Anderson's cluster bound for the three-state quantum Potts model on the infinite body-centred cubic lattice

Each site is bonded to its eight nearest neighbours. Each site has one of three colours. A bond with equal colours has energy J, and each change of one site's colour has amplitude −h. Enclose the ground-state energy per site, e₀, for
  (a) J = −3; h = 2
  (b) J = −3; h = 12
  (c) J = −3; h = 8

Bounds are rounded outwards (lower ones down, upper ones up). Percentages come from the rounded numbers as printed.

(a) The lattice contains a square, with bonds 1–2, 1–4, 2–3, 3–4. Let K be the same model on this cluster, with J = −6; h = 1. Its couplings total ΣJ = −24, Σh = 4, which is what H has for 2 sites, counting half of each bond at a site. The lattice's symmetries reach every site and every bond, so all copies of K add up to a multiple of H. Hence e₀ is at least K's lowest level divided by that number of sites.

No off-diagonal element is positive, so by Perron–Frobenius some ground state is nonnegative and has every symmetry. Up to the site permutations (1 2 3 4) and (1 3), and renaming the colours, the amplitudes (with their weights) are ψ₁ on AAAA (3), ψ₂ on AAAB (24), ψ₃ on AABB (12), ψ₄ on AABC (24), ψ₅ on ABAB (6), ψ₆ on ABAC (12). The weight w counts the configurations that share an amplitude. K is symmetric for the squared norm Σ wψ², and ⟨K⟩ = Σ wψ(Kψ)/Σ wψ². On the amplitudes, K acts as
  (Kψ)₁ = −24ψ₁ − 8ψ₂
  (Kψ)₂ = −ψ₁ − 13ψ₂ − 2ψ₃ − 2ψ₄ − ψ₅ − ψ₆
  (Kψ)₃ = −4ψ₂ − 12ψ₃ − 4ψ₄
  (Kψ)₄ = −2ψ₂ − 2ψ₃ − 8ψ₄ − 2ψ₆
  (Kψ)₅ = −4ψ₂ − 4ψ₆
  (Kψ)₆ = −2ψ₂ − 4ψ₄ − 2ψ₅
For any positive ψ, the lowest level is a weighted average of the entry-by-entry ratios Kψ/ψ, as the overlap of ψ with that nonnegative ground state shows. So the least ratio is a lower bound (Barta). ψ = (50, 5, 2, 1, 1, 1) gives Kψ = (−1240, −123, −48, −24, −24, −16), so e₀ ≥ (−124/5)/2 = −62/5 = −12.4.

For an upper bound, give every site the unnormalized amplitudes (9, 1, 1). Two colours agree with probability 6563/6889, and the operator that sums all changes of a site's colour has the mean 38/83. With 4 bonds per site, e₀ ≤ −12·(6563/6889) − 2·(38/83) ≤ −12.3478.

Hence −12.4 ≤ e₀ ≤ −12.3478, a gap of 0.63% of the trial energy's depth below the spectrum's mean (at −4).

(b) The lattice contains a square, with bonds 1–2, 1–4, 2–3, 3–4. Let K be the same model on this cluster, with J = −3; h = 3. Its couplings total ΣJ = −12, Σh = 12, which is what H has for 1 site.

Now
  (Kψ)₁ = −12ψ₁ − 24ψ₂
  (Kψ)₂ = −3ψ₁ − 9ψ₂ − 6ψ₃ − 6ψ₄ − 3ψ₅ − 3ψ₆
  (Kψ)₃ = −12ψ₂ − 6ψ₃ − 12ψ₄
  (Kψ)₄ = −6ψ₂ − 6ψ₃ − 9ψ₄ − 6ψ₆
  (Kψ)₅ = −12ψ₂ − 12ψ₆
  (Kψ)₆ = −6ψ₂ − 12ψ₄ − 6ψ₅
ψ = (76, 52, 51, 43, 38, 37) gives Kψ = (−2160, −1485, −1446, −1227, −1068, −1056), so e₀ ≥ (−1485/52)/1 = −1485/52 ≥ −28.5577.

For an upper bound, give every site the unnormalized amplitudes (1, 1, 1). Two colours agree with probability 1/3, and the operator that sums all changes of a site's colour has the mean 2. With 4 bonds per site, e₀ ≤ −12·(1/3) − 12·2 = −28.

Hence −28.5577 ≤ e₀ ≤ −28, a gap of 2.3% of the trial energy's depth below the spectrum's mean (at −4).

(c) The lattice contains a square, with bonds 1–2, 1–4, 2–3, 3–4. Let K be the same model on this cluster, with J = −3; h = 2. Its couplings total ΣJ = −12, Σh = 8, which is what H has for 1 site.

Now
  (Kψ)₁ = −12ψ₁ − 16ψ₂
  (Kψ)₂ = −2ψ₁ − 8ψ₂ − 4ψ₃ − 4ψ₄ − 2ψ₅ − 2ψ₆
  (Kψ)₃ = −8ψ₂ − 6ψ₃ − 8ψ₄
  (Kψ)₄ = −4ψ₂ − 4ψ₃ − 7ψ₄ − 4ψ₆
  (Kψ)₅ = −8ψ₂ − 8ψ₆
  (Kψ)₆ = −4ψ₂ − 8ψ₄ − 4ψ₅
ψ = (91, 50, 47, 37, 31, 30) gives Kψ = (−1892, −1040, −978, −767, −640, −620), so e₀ ≥ (−978/47)/1 = −978/47 ≥ −20.8086.

For an upper bound, give every site the unnormalized amplitudes (1, 1, 1). Two colours agree with probability 1/3, and the operator that sums all changes of a site's colour has the mean 2. With 4 bonds per site, e₀ ≤ −12·(1/3) − 8·2 = −20.

Hence −20.8086 ≤ e₀ ≤ −20, a gap of 5.1% of the trial energy's depth below the spectrum's mean (at −4).